Zero-point isotope shift between ²⁴Mg¹⁰⁷Ag and ²⁶Mg¹⁰⁷Ag

The ²Σ⁺ state of ²⁴Mg¹⁰⁷Ag, not rotating and with electron spin ignored, is modelled in cm⁻¹ on the whole line by

H = −1.68663 d²/dx² + V, V = 6350y² + 400y³ − 300y⁵, y = 1 − e⁻ˣ < 1.

Here x = 1.4(r − 2.626) for a bond length r in Å, and the reduced mass 19.5899 u gives the kinetic coefficient K = 1.68663. V was fitted to B3LYP/def2-TZVPP energies from 2.32 to 3.18 Å (rms error 2 cm⁻¹ about its unrounded minimum) and made to keep a single well outside that range; the rounded numbers define H.

For ²⁶Mg¹⁰⁷Ag (reduced mass 20.9024 u) V is the same and K = 1.58073. With E(K) the lowest eigenvalue, bound Δ = E(1.68663) − E(1.58073), and the rms spread of r in ²⁴Mg¹⁰⁷Ag. All claims are about this model, not about experiment.

Bounds, including derived ones and any figure marked "at least", are rounded outwards (lower ones down, upper ones up). Percentages of Δ come from the printed bounds, and ⟨V⟩ is the printed upper bound less the kinetic energy.

Sturm's theorem gives V ≥ 6182.8(y + 0.00057)² − 0.073, a Morse curve, so at each K used below

E(K) ≥ 1.00057√(6182.8K) − K/4 − 0.073.

This is 101.68 for ²⁴Mg¹⁰⁷Ag and 98.44 for ²⁶Mg¹⁰⁷Ag. The state exp(−px − be⁻ˣ) has kinetic energy Kp/2. For ²⁴Mg¹⁰⁷Ag, p = 60.85 and b = 61.3 give 51.31572 and ⟨V⟩ ≈ 51.77613, so E ≤ 103.09185, with energy variance 0.4645. For ²⁶Mg¹⁰⁷Ag, p = 62.95 and b = 63.4 give 49.75348 and ⟨V⟩ ≈ 50.06171, so E ≤ 99.81519, with energy variance 0.4427. From V ≥ 6200(y + 0.002)² − 1, the next levels are at least 302.5 and 293. Temple's inequality subtracts 0.4645/199.41 and 0.4427/193.18, leaving the lower bounds 103.08952 and 99.81288.

Subtracting gives 1.8 ≤ Δ ≤ 4.7 with the Morse bound. But H is linear in K, so E(K) is concave, and the slope Δ/0.1059 lies between those of chords reaching a distance h further out on either side, to fictitious masses. Errors in E are then multiplied by 0.1059/h, while curvature costs more as h grows. With h = 0.8, the Morse formula gives E(2.48663) ≥ 123.36 and E(0.78073) ≥ 69.24, so

(123.36 − 103.09185)/0.8 ≤ Δ/0.1059 ≤ (99.81519 − 69.24)/0.8, or 2.6 ≤ Δ ≤ 4.1.

The table repeats this with three grades of bound on E, each also calculated at the fictitious masses. The last multiplies the trial state by a sextic in y (4 ms per mass), which gives [103.0910685, 103.0910686] and [99.8144437, 99.8144438] for the two real ones.

Δ from | Morse | Temple | Temple, 7 functions
subtraction | [1.8, 4.7] | [3.2743, 3.2790] | [3.2766247, 3.2766249]
h = 0.8 | [2.6, 4.1] | [2.9, 4.0] | [2.9, 4.0]
h = 0.2 | [2.3, 4.2] | [3.13, 3.45] | [3.13, 3.45]
h = 0.06 | [0.6, 5.8] | [3.19, 3.37] | [3.19, 3.37]
h = 0.02 | [−5, 11] | [3.20, 3.36] | [3.21, 3.35]
h = 0.003 | [−47, 52] | [3.13, 3.42] | [3.22, 3.34]

With the Morse bound, chords at h = 0.8 narrow the width from 89% of Δ to 46%. With Temple's, subtraction (0.14% of Δ) beats the best chords (4.9%, at h = 0.02). With 7 functions, subtraction (6.1×10⁻⁶% of Δ) beats the best chords (3.7%, at h = 0.003). The table's best ends give 3.2766247 ≤ Δ ≤ 3.2766249 cm⁻¹. The harmonic rule √6350·(√1.68663 − √1.58073) = 3.30161 is too high by at least 0.024; less the Morse term 0.1059/4 it is 3.27514, too low by at least 0.0014.

The slope dE/dK is ⟨−d²/dx²⟩. Chords to K = 1.68663 ± 0.002, with 11 functions, put it between 30.4343 and 30.4526, so Heisenberg's inequality gives Var x ≥ 1/(4·30.4526). In the other direction, the sum rule Σₙ(Eₙ − E₀)|x₀ₙ|² = 1.68663 gives Var x ≤ 1.68663/(E₁ − E₀). From V ≥ 6200(y + 0.002)² − 1, E₂ ≥ 500, and Lehmann's method with 10 functions proves E₁ − E₀ ≥ 203.892. Dividing by the scale 1.4 Å⁻¹, the rms spread of r in ²⁴Mg¹⁰⁷Ag lies in [6.471, 6.497] pm. A grid solution has 6.485 pm, with 0.73% of the sum rule beyond n = 1 (both uncertified). The harmonic value 6.4479 pm is too low by at least 0.023 pm.

Gaps and ratios use the printed bounds unless stated. Intermediate decimals and uncertified values are each rounded from full precision.